Is there a gap in a qutrit chain with the moves 010 ↔ 121, 012 ↔ 102 and 022 ↔ 220?

Each site of an infinite chain has the states |0⟩, |1⟩, |2⟩, and H = Σhᵢ, where hᵢ acts on 3 consecutive sites as P₁ + P₂ + P₃ + 2P₄, with orthogonal projectors on
P₁: 2|010⟩ − 3|121⟩
P₂: 3|012⟩ − |102⟩
P₃: |022⟩ − |220⟩
P₄: |110⟩
Bound Δ, the infimum of the positive spectrum over all finite defects and domain walls between zero-energy states.

All bounds are rounded outwards (lower ones down, upper ones up).

The moves conserve the count N(1) − N(2). Up to period 3, the repeating patterns on which no term acts are 0, 1, 2, 02, 002 and 122.

On 4 sites, h₁+h₂ splits the strings on which it acts into connected classes. Those with the lowest nonzero levels are:
0010 0121 1021: [[40,−60,0], [−60,207,−39], [0,−39,13]]/130, characteristic polynomial x(130x² − 260x + 49), eigenvalues 0, 0.211, 1.79
0012 0102 1212: [[117,−39,0], [−39,53,−60], [0,−60,90]]/130, characteristic polynomial x(65x² − 130x + 63), eigenvalues 0, (65 − √130)/65, (65 + √130)/65
0022 0220 2200: [[1,−1,0], [−1,2,−1], [0,−1,1]]/2, eigenvalues 0, 1/2, 3/2
0100 1210 (and 8 more with this spectrum): [[4,−6], [−6,9]]/13, eigenvalues 0, 1
0122 1022 1220: [[9,−3,0], [−3,6,−5], [0,−5,5]]/10, characteristic polynomial x(20x² − 40x + 19), eigenvalues 0, (10 − √5)/10, (10 + √5)/10
1012 1102: [[9,−3], [−3,21]]/10, characteristic polynomial 5x² − 15x + 9, eigenvalues (15 − 3√5)/10, (15 + 3√5)/10

On 5 sites, h₁+h₂+h₃ has these lowest classes:
00010 00121 01021 12010 12121: [[40,−60,0,0,0], [−60,207,−39,0,0], [0,−39,53,0,−60], [0,0,0,40,−60], [0,0,−60,−60,180]]/130, eigenvalues 0, 0.154, 0.354, 1.65, 1.85
00012 00102 01212 10212: [[117,−39,0,0], [−39,53,−60,0], [0,−60,207,−39], [0,0,−39,13]]/130, characteristic polynomial x(x − 1)(26x² − 52x + 9), eigenvalues 0, (26 − √442)/26, 1, (26 + √442)/26
00122 01022 01220 10022 10220 12122 12200: [[117,−39,0,0,0,0,0], [−39,118,−65,0,0,−60,0], [0,−65,182,0,−39,0,0], [0,0,0,65,−65,0,0], [0,0,−39,−65,143,0,−65], [0,−60,0,0,0,90,0], [0,0,0,0,−65,0,65]]/130, characteristic polynomial x(2x − 1)(2600x⁵ − 14300x⁴ + 29160x³ − 26870x² + 10597x − 1197), eigenvalues 0, 0.181, 1/2, 0.825, 1.06, …
01010 01121 12110: [[8,−6,−6], [−6,9,0], [−6,0,35]]/13, characteristic polynomial 169x³ − 676x² + 595x − 72, eigenvalues 0.144, 1.06, 2.79
10010 10121 11021: [[40,−60,0], [−60,207,−39], [0,−39,273]]/130, characteristic polynomial 130x³ − 520x² + 543x − 72, eigenvalues 0.155, 1.58, 2.26

Lower bounds. Let εₘ be the least nonzero level of m consecutive terms with open ends. Terms more than 2 apart commute, so their products are ≥ 0, and ‖h‖ ≤ 2. Squaring the block and adding its translates, as Knabe did, then gives Δ ≥ (mεₘ − 2² × 2)/(m − 2), which no length below makes positive. A semidefinite program also looks for a γ for which H² − γH splits into positive m-term pieces and positive distant products, so Δ ≥ γ.
m | largest matrix | εₘ ≥ | in the class of | unknowns in the program | γ | seconds
3 | 7 | 0.1435 | 01010 | 29 | fails (≈ −0.65) | 0.07
4 | 15 | 0.0246 | 000122 | 167 | fails (≈ −0.62) | 0.2
5 | 30 | 0.0155 | 0000122 | – | not run | 0.2
6 | 59 | 0.00791 | 00000122 | – | not run | 0.6

Upper bounds. H maps a finite defect in such patterns only to other shapes and positions of it, and any positive level among these is at least Δ (z is the Bloch phase per step, tried at ±1). A search of hundreds of defects for low levels gave these examples:
- …111 000… cannot move. On it H = 2.
- …111 2 111… and …111 010 111… form a closed class, which stays in place. On it 13H = [[9,−6], [−6,30]]. Here the lowest level is (39 − 3√65)/26 ≤ 0.5698.
- …222 0 222… only hops, in steps of 2. On it 2H = 2 − z − z⁻¹. Its rank is 0 at z = 1 but 1 at z = −1. So a band rises continuously from zero, as about 2.0 times the squared change in wave number.

Hence Δ = 0, and no block of any length could give a positive bound.